Three different atoms in a one-dimensional trap

Atoms A, B and C of masses 1, 1 and 3 move on a continuous line, each in a harmonic trap with ħ = ω = 1. Pairs repel by gδ(x − x′), with g(AB) = 1, g(AC) = 1 and g(BC) = 3. E is the lowest level of even parity of the internal motion, without the centre of mass's ½.

Bounds are rounded outwards (lower ones down, upper ones up). Gaps come from the printed numbers.

In mass-scaled coordinates this is a plane oscillator, where a pair of reduced mass μ makes a δ line of strength γ = g√μ: 1√(1/2) = 0.70711 for AB, 1√(3/4) = 0.86603 for AC and 3√(3/4) = 2.5981 for BC. Each ordering fills a wedge of angle φ, with cos²φ = (1/2) × (3/4)/1² = 3/8 (52.24°) for BAC, cos²φ = (1/2) × (3/4)/1² = 3/8 (52.24°) for ABC and cos²φ = (3/4) × (3/4)/3² = 1/16 (75.52°) for ACB. Free levels are 1, 3, 3, 3, 5, 5, 5, 5, …, and hard cores on all three pairs give 1 + 180°/75.52° in ACB, so 1 ≤ E ≤ 3.384.

In the free state with (0, 0) quanta along and across AB, √π V = 0.70711 + 0.86603 + 2.5981 ≈ 4.171, so first order estimates 1 + 4.171/√π = 3.353.

Weinstein weakens each line by letting it act on only n Hermite modes. With G their free resolvent, each negative eigenvalue of 1/γ + G(ε) is a level lifted above ε. Take ε = 2.07 and the mode exp(−x²/2), which leaves 1.57 for the motion across. On one line G = Γ(−0.535)/2Γ(−0.035) = 0.0610. Between lines √π G = Σⱼ C(2j, j) 4⁻ʲ cos²ʲφ/(2j + 1 − ε):
AB and AC: −1/1.07 + (3/16)/0.93 + (27/512)/2.93 + (135/8192)/4.93 + 0.00541/6.93 + …, so the whole series gives G = −0.4009
AB and BC: −1/1.07 + (3/16)/0.93 + (27/512)/2.93 + (135/8192)/4.93 + 0.00541/6.93 + …, so G = −0.4009
AC and BC: −1/1.07 + (1/32)/0.93 + (3/2048)/2.93 + 7.63×10⁻⁵/4.93 + 4.17×10⁻⁶/6.93 + …, so G = −0.5080.
On AB, AC and BC, 1/γ + G = [[1.4142 + 0.0610, −0.4009, −0.4009], [−0.4009, 1.1547 + 0.0610, −0.5080], [−0.4009, −0.5080, 0.3849 + 0.0610]], with eigenvalues −0.0047, 1.37 and 1.77. Of one free level under 2.07, none can stay, so E ≥ 2.07. At 2.12, [[1.518, −0.371, −0.371], [−0.371, 1.259, −0.483], [−0.371, −0.483, 0.489]] lifts zero of one, too few.

Rayleigh–Ritz with polynomials in each wedge's polar coordinates gives upper bounds. Gaps are relative to the shift from 1, about 1.25.
n | trial functions | lower | upper | gap | time
1 | 7 | 2.07 | 2.28 | 17% | 60 ms
2 | 19 | 2.230 | 2.253 | 1.8% | 70 ms
4 | 61 | 2.2476 | 2.2519 | 0.34% | 80 ms
8 | 127 | 2.2507 | 2.2519 | 0.096% | 0.12 s
16 | 271 | 2.25149 | 2.25184 | 0.028% | 0.26 s
32 | 433 | 2.25172 | 2.25184 | 0.0096% | 0.60 s
So 2.25172 ≤ E ≤ 2.25184. Eight modes give 1.990 without AB (whose trial ⟨V⟩ is 0.177), 1.879 without AC (whose trial ⟨V⟩ is 0.261) and 1.625 without BC (whose trial ⟨V⟩ is 0.232).

The same methods enclose the other low levels of this symmetry.
level | free | bounds (lower at n = 8) | all cores hard
second | 3 | [3.261661, 3.261670] | 1 + 180°/52.24° ≈ 4.446 in BAC
third | 3 | [3.787036, 3.787055] | 1 + 180°/52.24° ≈ 4.446 in ABC
fourth | 3 | [4.1021, 4.1050] | 3 + 180°/75.52° ≈ 5.383 in ACB
fifth | 5 | [5.172567, 5.172572] | 1 + 360°/75.52° ≈ 5.767 in ACB
sixth | 5 | [5.238197, 5.238211] | 3 + 180°/52.24° ≈ 6.446 in BAC

Scaling all couplings:
g(AB), g(AC), g(BC) | lower at n = 16 | upper
0.1, 0.1, 0.3 | 1.2169411 | 1.2169450
0.5, 0.5, 1.5 | 1.81786 | 1.81802
2, 2, 6 | 2.71397 | 2.71438
10, 10, 30 | 3.269227 | 3.269307